A Schur complement for atoms coupled to cavities on a graph of five sites and seven bonds

The bonds ⟨ij⟩ are 1–2, 1–3, 2–3, 2–4, 2–5, 3–4, 3–5. N bosonic excitations hop by −Σ t(bᵢ†bⱼ + bⱼ†bᵢ). On sites 1, 4 and 5 a two-level atom holds at most one, at energy δ, and elsewhere a cavity holds any number, at energy 0. Enclose the lowest eigenvalue E₀ for
  (a) N = 3; t = 1; δ = −3
  (b) N = 3; t = 2 on 2–3 and 1 elsewhere; δ = 4
  (c) N = 3; t = 1; δ = −4

Bounds, including intermediate ones, are rounded outwards (lower ones down, upper ones up). Percentages come from the rounded numbers as printed.

(a) Use the symmetric wavefunction ψ of the N positions, labelled by the sites' occupations. A hop from a site with n bosons then carries a factor n. No off-diagonal element is positive, so by Perron–Frobenius some ground state is nonnegative and has every symmetry. Up to the site permutations (1 4 5), (1 4) and (2 3), the amplitudes (with their weights) are ψ₁ on 12000 (18), ψ₂ on 11100 (18), ψ₃ on 11010 (36), ψ₄ on 10011 (6), ψ₅ on 03000 (2), ψ₆ on 02100 (6). The weight w counts the configurations that share an amplitude, times N!/Π nᵢ!. H is symmetric for the squared norm Σ wψ², and ⟨H⟩ = Σ wψ(Hψ)/Σ wψ². On the amplitudes, H acts as
  (Hψ)₁ = −3ψ₁ − 2ψ₂ − 4ψ₃ − ψ₅ − ψ₆
  (Hψ)₂ = −2ψ₁ − 3ψ₂ − 4ψ₃ − 2ψ₆
  (Hψ)₃ = −2ψ₁ − 2ψ₂ − 7ψ₃ − ψ₄
  (Hψ)₄ = −6ψ₃ − 9ψ₄
  (Hψ)₅ = −9ψ₁ − 3ψ₆
  (Hψ)₆ = −3ψ₁ − 6ψ₂ − ψ₅ − 2ψ₆

Single out ψ₄, which has the lowest diagonal entry. Call its index a, and write Hₐₖ for the coefficient of ψₖ in (Hψ)ₐ. The block Q of the other amplitudes has no positive off-diagonal element. So for any positive vector u, it exceeds the diagonal matrix of the ratios dₖ = (Qu)ₖ/uₖ by a sum of squares. Eliminating those amplitudes then proves H ≥ E, if E is below every dₖ and Σₖ HₐₖHₖₐ/(dₖ − E) ≤ Hₐₐ − E. With u = (1, …, 1) the ratios are −11, −11, −11, −12, −12, and E = −12.69 passes:
  6/(−11 + 12.69) ≤ 3.5503 ≤ −9 + 12.69 = 3.69.

With u = (4, 4, 5, 4, 4) the ratios are −12, −12, −51/5, −12, −12, and E = −12.13 passes:
  6/(−51/5 + 12.13) ≤ 3.1089 ≤ −9 + 12.13 = 3.13.

For an upper bound, ψ = (3, 3, 4, 8, 3, 3) has Hψ = (−37, −37, −48, −96, −36, −36) and ⟨H⟩ = (−1998 − 1998 − 6912 − 4608 − 216 − 648)/(162 + 162 + 576 + 384 + 18 + 54) = −1365/113 ≤ −12.0796. Second-order perturbation theory, Hₐₐ − Σₖ HₐₖHₖₐ/(Hₖₖ − Hₐₐ), gives −9 − 3 = −12, provably too high.

Hence −12.13 ≤ E₀ ≤ −12.0796, a gap of 1.6% of the trial energy's depth below the best unsymmetrized configuration (at −9). Numerically (uncertified) E₀ ≈ −12.0828, so the lower bound has 94% of the slack.

(b) Now
  (Hψ)₁ = 4ψ₁ − 4ψ₂ − 4ψ₃ − ψ₅ − ψ₆
  (Hψ)₂ = −4ψ₁ + 4ψ₂ − 4ψ₃ − 2ψ₆
  (Hψ)₃ = −2ψ₁ − 2ψ₂ + 6ψ₃ − ψ₄
  (Hψ)₄ = −6ψ₃ + 12ψ₄
  (Hψ)₅ = −9ψ₁ − 6ψ₆
  (Hψ)₆ = −3ψ₁ − 6ψ₂ − 2ψ₅ − 4ψ₆

Single out ψ₆. With u = (3, 3, 1, 1, 11) the ratios are −5, −4/3, −7, 6, −27/11, and E = −8.51 passes:
  3/(−5 + 8.51) + 12/(−4/3 + 8.51) + 12/(−27/11 + 8.51) ≤ 4.5085 ≤ −4 + 8.51 = 4.51.

With u = (10, 10, 3, 1, 36) the ratios are −24/5, −6/5, −23/3, −6, −5/2, and E = −8.48 passes:
  3/(−24/5 + 8.48) + 12/(−6/5 + 8.48) + 12/(−5/2 + 8.48) ≤ 4.4703 ≤ −4 + 8.48 = 4.48.

For an upper bound, ψ = (4, 4, 1, 0, 15, 15) has Hψ = (−34, −34, −10, −6, −126, −126) and ⟨H⟩ = (−2448 − 2448 − 360 − 3780 − 11340)/(288 + 288 + 36 + 450 + 1350) = −566/67 ≤ −8.4477. Second-order perturbation theory gives −4 − 3/8 − 3/2 − 3 = −8.875, provably too low.

Hence −8.48 ≤ E₀ ≤ −8.4477, a gap of 0.38% of the trial energy's depth below the best unsymmetrized configuration (at 0). Numerically E₀ ≈ −8.4567, so the lower bound has 72% of the slack.

(c) Now
  (Hψ)₁ = −4ψ₁ − 2ψ₂ − 4ψ₃ − ψ₅ − ψ₆
  (Hψ)₂ = −2ψ₁ − 4ψ₂ − 4ψ₃ − 2ψ₆
  (Hψ)₃ = −2ψ₁ − 2ψ₂ − 9ψ₃ − ψ₄
  (Hψ)₄ = −6ψ₃ − 12ψ₄
  (Hψ)₅ = −9ψ₁ − 3ψ₆
  (Hψ)₆ = −3ψ₁ − 6ψ₂ − ψ₅ − 2ψ₆

Single out ψ₄. With u = (1, …, 1) the ratios are −12, −12, −13, −12, −12, and E = −15.09 passes:
  6/(−13 + 15.09) ≤ 2.8709 ≤ −12 + 15.09 = 3.09.

With u = (2, 2, 3, 2, 2) the ratios are −14, −14, −35/3, −12, −12, and E = −14.29 passes:
  6/(−35/3 + 14.29) ≤ 2.2872 ≤ −12 + 14.29 = 2.29.

For an upper bound, ψ = (5, 5, 8, 21, 4, 4) has Hψ = (−70, −70, −113, −300, −57, −57) and ⟨H⟩ = (−6300 − 6300 − 32544 − 37800 − 456 − 1368)/(450 + 450 + 2304 + 2646 + 32 + 96) ≤ −14.1799. Second-order perturbation theory gives −12 − 2 = −14, provably too high.

Hence −14.29 ≤ E₀ ≤ −14.1799, a gap of 5.1% of the trial energy's depth below the best unsymmetrized configuration (at −12). Numerically E₀ ≈ −14.1828, so the lower bound has 97% of the slack.